Necessary and sufficient conditions for the well r e^(−r) + 4e^(−2r) to bind

In the continuum in three dimensions, H = −∇² − g v(r) (ħ = 1, mass ½), with v(r) = r e^(−r) + 4e^(−2r). For angular momenta ℓ = 0, 1, 2, 3, 5, 6 and 8, bound the coupling at which the first bound state appears.

Bounds and their coefficients are rounded outwards (lower bounds down, sufficient couplings up). The table of lower bounds and the errors come from the printed numbers.

With t = ln r and λ = ℓ + ½, a sector binds exactly when some w(t), which stands for √r times the radial function, has ∫(w′² + λ²w²) dt < g∫q w² dt, where q = r²v. Hölder's inequality and the sharp Sobolev inequality on the line then require g^p I(p) ≥ C(2λ)^(2p−1), with I(p) = ∫q^p dt and C = p^p Γ(p)²/((p − 1)^(p−1) Γ(2p)) (Glaser–Martin–Grosse–Thirring). p = 1 is Bargmann's condition.

I(1) = ∫ [r²e^(−r) + 4r e^(−2r)] dr = 2 + 1 = 3, so g ≥ 2λ/3
I(5/4) = ∫ r^(3/2) (r e^(−r) + 4e^(−2r))^(5/4) dr ≈ 2.93212, so g ≥ 1.0904λ^(6/5)
I(3/2) = ∫ r²(r e^(−r) + 4e^(−2r))^(3/2) dr ≈ 2.92825, so g ≥ 1.2476λ^(4/3)
I(2) = ∫ [r⁵e^(−2r) + 8r⁴e^(−3r) + 16r³e^(−4r)] dr = 15/8 + 64/81 + 3/8 = 985/324 ≈ 3.04012, so g ≥ 1.3245λ^(3/2)
I(3) = ∫ [r⁸e^(−3r) + 12r⁷e^(−4r) + 48r⁶e^(−5r) + 64r⁵e^(−6r)] dr = 4480/2187 + 945/1024 + 6912/15625 + 40/243 ≈ 3.57830, so g ≥ 1.2624λ^(5/3)
I(4) = ∫ [r¹¹e^(−4r) + 16r¹⁰e^(−5r) + 96r⁹e^(−6r) + 256r⁸e^(−7r) + 256r⁷e^(−8r)] dr = 155925/65536 + 2322432/1953125 + 140/243 + 1474560/5764801 + 315/4096 ≈ 4.47713, so g ≥ 1.1796λ^(7/4)
I(6) = ∫ [r¹⁷e^(−6r) + 24r¹⁶e^(−7r) + 240r¹⁵e^(−8r) + 1280r¹⁴e^(−9r) + 3840r¹³e^(−10r) + 6144r¹²e^(−11r) + 4096r¹¹e^(−12r)] dr ≈ 7.66047, so g ≥ 1.0626λ^(11/6)
p → ∞ is Hardy's bound. q peaks at r ≈ 2.65, where dq/dr = −r²(r − 3)e^(−r) − 8r(r − 1)e^(−2r) vanishes, and q ≤ 1.4551 gives g ≥ 0.68723λ².

The resulting lower bounds on g are:
ℓ | p = 1 | 5/4 | 3/2 | 2 | 3 | 4 | 6 | ∞
0 | 0.333 | 0.474 | 0.4951 | 0.468 | 0.397 | 0.350 | 0.298 | 0.171
1 | 1.00 | 1.77 | 2.14 | 2.433 | 2.481 | 2.39 | 2.23 | 1.54
2 | 1.66 | 3.27 | 4.23 | 5.23 | 5.813 | 5.863 | 5.70 | 4.29
3 | 2.33 | 4.90 | 6.62 | 8.67 | 10.18 | 10.564 | 10.563 | 8.41
5 | 3.66 | 8.43 | 12.1 | 17.0 | 21.6 | 23.3 | 24.19 | 20.7
6 | 4.33 | 10.3 | 15.1 | 21.9 | 28.5 | 31.2 | 32.86 | 29.0
8 | 5.66 | 14.2 | 21.6 | 32.8 | 44.6 | 49.9 | 53.7 | 49.6

As v never rises, the s wave also needs √g ∫√v dr ≥ π/2 (Calogero–Cohn), and ∫√v dr ≈ 3.59835 gives g ≥ 0.190. Martin's s-wave condition is g² ∫v dr ∫r²v dr ≥ 1. Here ∫v dr = 1 + 2 = 3 and ∫r²v dr = 6 + 1 = 7, so g ≥ 0.218.

Any trial w gives a sufficient coupling, the left side's integral over the right's. Calogero's has a kink at r = R, and the Sobolev optimizers are smooth.
ℓ = 0: √min(r/R, R/r) with R = 2.2 gives 1/1.6971, or 0.590. √sech(ln(r/2)) gives (3π/8)/2.35311, or 0.50066.
ℓ = 1: min(r/R, R/r)^(3/2) with R = 2.4 gives 3/0.84540, or 3.55. sech²(3 ln(r/2.1)/4) gives (24/5)/1.89473, or 2.534.
ℓ = 2: min(r/R, R/r)^(5/2) with R = 2.5 gives 5/0.54815, or 9.13. sech³(5 ln(r/2.2)/6) gives (64/7)/1.54432, or 5.921.
ℓ = 3: min(r/R, R/r)^(7/2) with R = 2.5 gives 7/0.40214, or 17.5. sech³(7 ln(r/2.4)/6) gives (64/5)/1.19512, or 10.711.
ℓ = 5: min(r/R, R/r)^(11/2) with R = 2.6 gives 11/0.26089, or 42.2. sech⁵(11 ln(r/2.4)/10) gives (512/21)/1.00050, or 24.369.
ℓ = 6: min(r/R, R/r)^(13/2) with R = 2.5 gives 13/0.22123, or 58.8. sech⁸(13 ln(r/2.4)/16) gives (32768/935)/1.05392, or 33.253.
ℓ = 8: min(r/R, R/r)^(17/2) with R = 2.5 gives 17/0.16981, or 100.2. sech⁸(17 ln(r/2.5)/16) gives (32768/715)/0.830963, or 55.153.

A validated node count gives the true thresholds, and relative errors are measured from the middle of its interval. The table has them for the better upper bound and for the best finite p above. Its last columns share out the latter's loss, unless that is negligible, between the two inequalities, in the true state (uncertified).
ℓ | between | upper bound's error | p | its error | Hölder's share | Sobolev's
0 | 0.499701 and 0.499702 | 0.19% | 3/2 | 0.92% | 84% | 16%
1 | 2.5150 and 2.5151 | 0.75% | 3 | 1.4% | 69% | 31%
2 | 5.9001 and 5.9002 | 0.35% | 4 | 0.63% | 70% | 30%
3 | 10.6595 and 10.6596 | 0.48% | 4 | 0.90% | 64% | 36%
5 | 24.3045 and 24.3046 | 0.27% | 6 | 0.47% | 64% | 36%
6 | 33.1899 and 33.1900 | 0.19% | 6 | 0.99% | 59% | 41%
8 | 55.0859 and 55.0860 | 0.12% | 6 | 2.5% | 55% | 45%